Bound states of a waveguide dead end with one lead

↑ · A B · ·
C D E F G H
· · I · · ·
J K L · · ·
· M · · · ·

The lettered columns are 2, 2, 3, 2, 2 and 3 wide, and the rows, from the top, 2, 3, 3, 2 and 2 high. The arrow continues its row or column to infinity. With hard walls, bound the eigenvalues λₙ of −∇² below the continuum.

Bounds are rounded outwards (lower ones down, upper ones up). Gaps and binding energies come from the printed numbers.

The lead is 2 wide, so the continuum's edge is π²/4 = 2.467401. Hersch's method gives each shared border its own number p, and adds p∫ψ² over that border to the energy on one side and −p∫ψ² on the other, which changes nothing in total. Each piece then separates into intervals with these Robin coefficients at their ends (∞ at walls), and λ₁ is at least the lowest piece's level. The table gives each interval's two coefficients and its ground state, with rounded constants and coordinates measured within the piece, and adds up the exact levels, each rounded down.

piece | x ends: ground state | y ends: ground state | level ≥
A | (∞, 0.16): sin(0.609x) | (−0.39, ∞): sin(0.397(2−y)) | 0.371 + 0.157 = 0.528
B | (−0.16, ∞): sin(0.668(2−x)) | (−0.44, ∞): sin(0.296(2−y)) | 0.445 + 0.087 = 0.532
C | (∞, −0.63): sinh(0.453x) | (∞, 1.39): sin(0.862y) | −0.206 + 0.743 = 0.537
D | (0.63, −0.74): cosh(0.746x + 1.2) | (∞, ∞): sin(πy/3) | −0.558 + 1.096 = 0.538
E | (0.74, 0.27): cos(0.494x − 0.98) | (0.75, 0.39): cos(0.530y − 0.96) | 0.244 + 0.280 = 0.524
F | (−0.27, 0.75): sin(0.168(2−x) + 0.22) | (∞, 0.44): sin(0.709y) | 0.028 + 0.502 = 0.530
G | (−0.75, 0.77): sinh(0.749(2−x) + 2.1) | (∞, ∞): sin(πy/3) | −0.561 + 1.096 = 0.535
H | (−0.77, ∞): sinh(0.753(3−x)) | (∞, ∞): sin(πy/3) | −0.568 + 1.096 = 0.528
I | (∞, ∞): sin(πx/3) | (0.59, −0.75): cosh(0.752y + 1.1) | 1.096 − 0.566 = 0.530
J | (∞, −1.4): sinh(1.39x) | (∞, ∞): sin(πy/2) | −1.930 + 2.467 = 0.537
K | (1.4, −0.98): sinh(0.973x + 0.86) | (1.4, ∞): sin(1.21(2−y)) | −0.947 + 1.473 = 0.526
L | (0.98, ∞): sin(0.816(3−x)) | (∞, −0.59): sinh(0.374y) | 0.665 − 0.140 = 0.525
M | (∞, ∞): sin(πx/2) | (∞, −1.4): sinh(1.39y) | 2.467 − 1.930 = 0.537

The lead at C, with p = −1.39, has π²/4 − 1.39² ≥ 0.535. So λ₁ ≥ 0.524.

Cutting off a lead 1.5 widths down with a Robin wall of coefficient κ leaves a tail that costs at least its threshold minus κ². So λₙ is at least the smaller of that and the cut region's n-th level, which finite elements bound by Lehmann–Goerisch. The same functions, with tails that decay at the rate κ, give upper bounds. Binding is the edge minus the upper bound.

n | κ | lower | upper | binding/edge | gap/binding
1 | 1.373 | 0.581127 | 0.581131 | 76.4% | 0.00021%
2 | 1.17 | 1.09640 | 1.09643 | 55.6% | 0.0022%
3 | 1.088 | 1.28224 | 1.28226 | 48.0% | 0.0017%
4 | 1.054 | 1.35497 | 1.35499 | 45.1% | 0.0018%
5 | 0.9451 | 1.57383 | 1.57386 | 36.2% | 0.0034%
6 | 0.895 | 1.66603 | 1.66605 | 32.5% | 0.0025%
7 | 0.6979 | 1.98007 | 1.98017 | 19.7% | 0.021%
8 | 0.5627 | 2.15057 | 2.15065 | 12.8% | 0.025%
9 | 0.3734 | 2.32785 | 2.32788 | 5.65% | 0.022%
10 | 0.2068 | 2.42457 | 2.42460 | 1.73% | 0.070%

Neumann cuts at the arrows' tails leave level 11 at or above 2.874, so exactly ten levels lie below the edge. The maps give the trial probabilities in percent (uncertified), with the sign of ψ, or ± where both signs matter.

n = 1, with under 1% in the lead:
 ·  · 12  5  ·  ·
<1  3 55 19  2 <1
 ·  ·  4  ·  ·  ·
<1 <1 <1  ·  ·  ·
 · <1  ·  ·  ·  ·

n = 2, with under 1% in the lead:
  ·   ·  +2  +5   ·   ·
 −3 −13 ±22 +22 +13  +4
  ·   · −14   ·   ·   ·
 <1  <1  −2   ·   ·   ·
  ·  <1   ·   ·   ·   ·

n = 3, with under 1% in the lead:
  ·   ·  −6  −1   ·   ·
 −1  −3  ±8  +4 +12  +8
  ·   · +41   ·   ·   ·
 <1  +1 +15   ·   ·   ·
  ·  <1   ·   ·   ·   ·

n = 4, with 1% in the lead:
  ·   ·  −3  −2   ·   ·
+13 +23  ±6  ±3 +20 +20
  ·   ·  −6   ·   ·   ·
 <1  <1  −3   ·   ·   ·
  ·  <1   ·   ·   ·   ·

n = 5, with 1% in the lead:
  ·   ·  +4  +5   ·   ·
+19 +13 −18  ±3  ±1  −3
  ·   · ±12   ·   ·   ·
 <1  +4 +17   ·   ·   ·
  ·  <1   ·   ·   ·   ·

n = 6, with under 1% in the lead:
  ·   · +18  ±1   ·   ·
 −4  ±2 ±14 −21  ±5 +28
  ·   ·  ±3   ·   ·   ·
 <1  +1  +3   ·   ·   ·
  ·  <1   ·   ·   ·   ·

n = 7, with 1% in the lead:
  ·   ·  −4  −4   ·   ·
 −5  ±2  ±7  ±3  +1  −3
  ·   · −16   ·   ·   ·
 +4 +33 +10   ·   ·   ·
  ·  +7   ·   ·   ·   ·

n = 8, with 2% in the lead:
  ·   ·  −3  <1   ·   ·
 +9  ±6 ±17  ±6 −12 +16
  ·   ·  ±4   ·   ·   ·
 +3 +15  ±3   ·   ·   ·
  ·  +4   ·   ·   ·   ·

n = 9, with under 1% in the lead:
  ·   ·  −6  −8   ·   ·
 +1  −1 ±16  ±7  −4  +5
  ·   · ±18   ·   ·   ·
 −3 −13 +14   ·   ·   ·
  ·  −4   ·   ·   ·   ·

n = 10, with 15% in the lead:
  ·   · −11 +11   ·   ·
−12 +13 ±11  ±7  −9  +9
  ·   ·  ±1   ·   ·   ·
 <1  <1  +1   ·   ·   ·
  ·  <1   ·   ·   ·   ·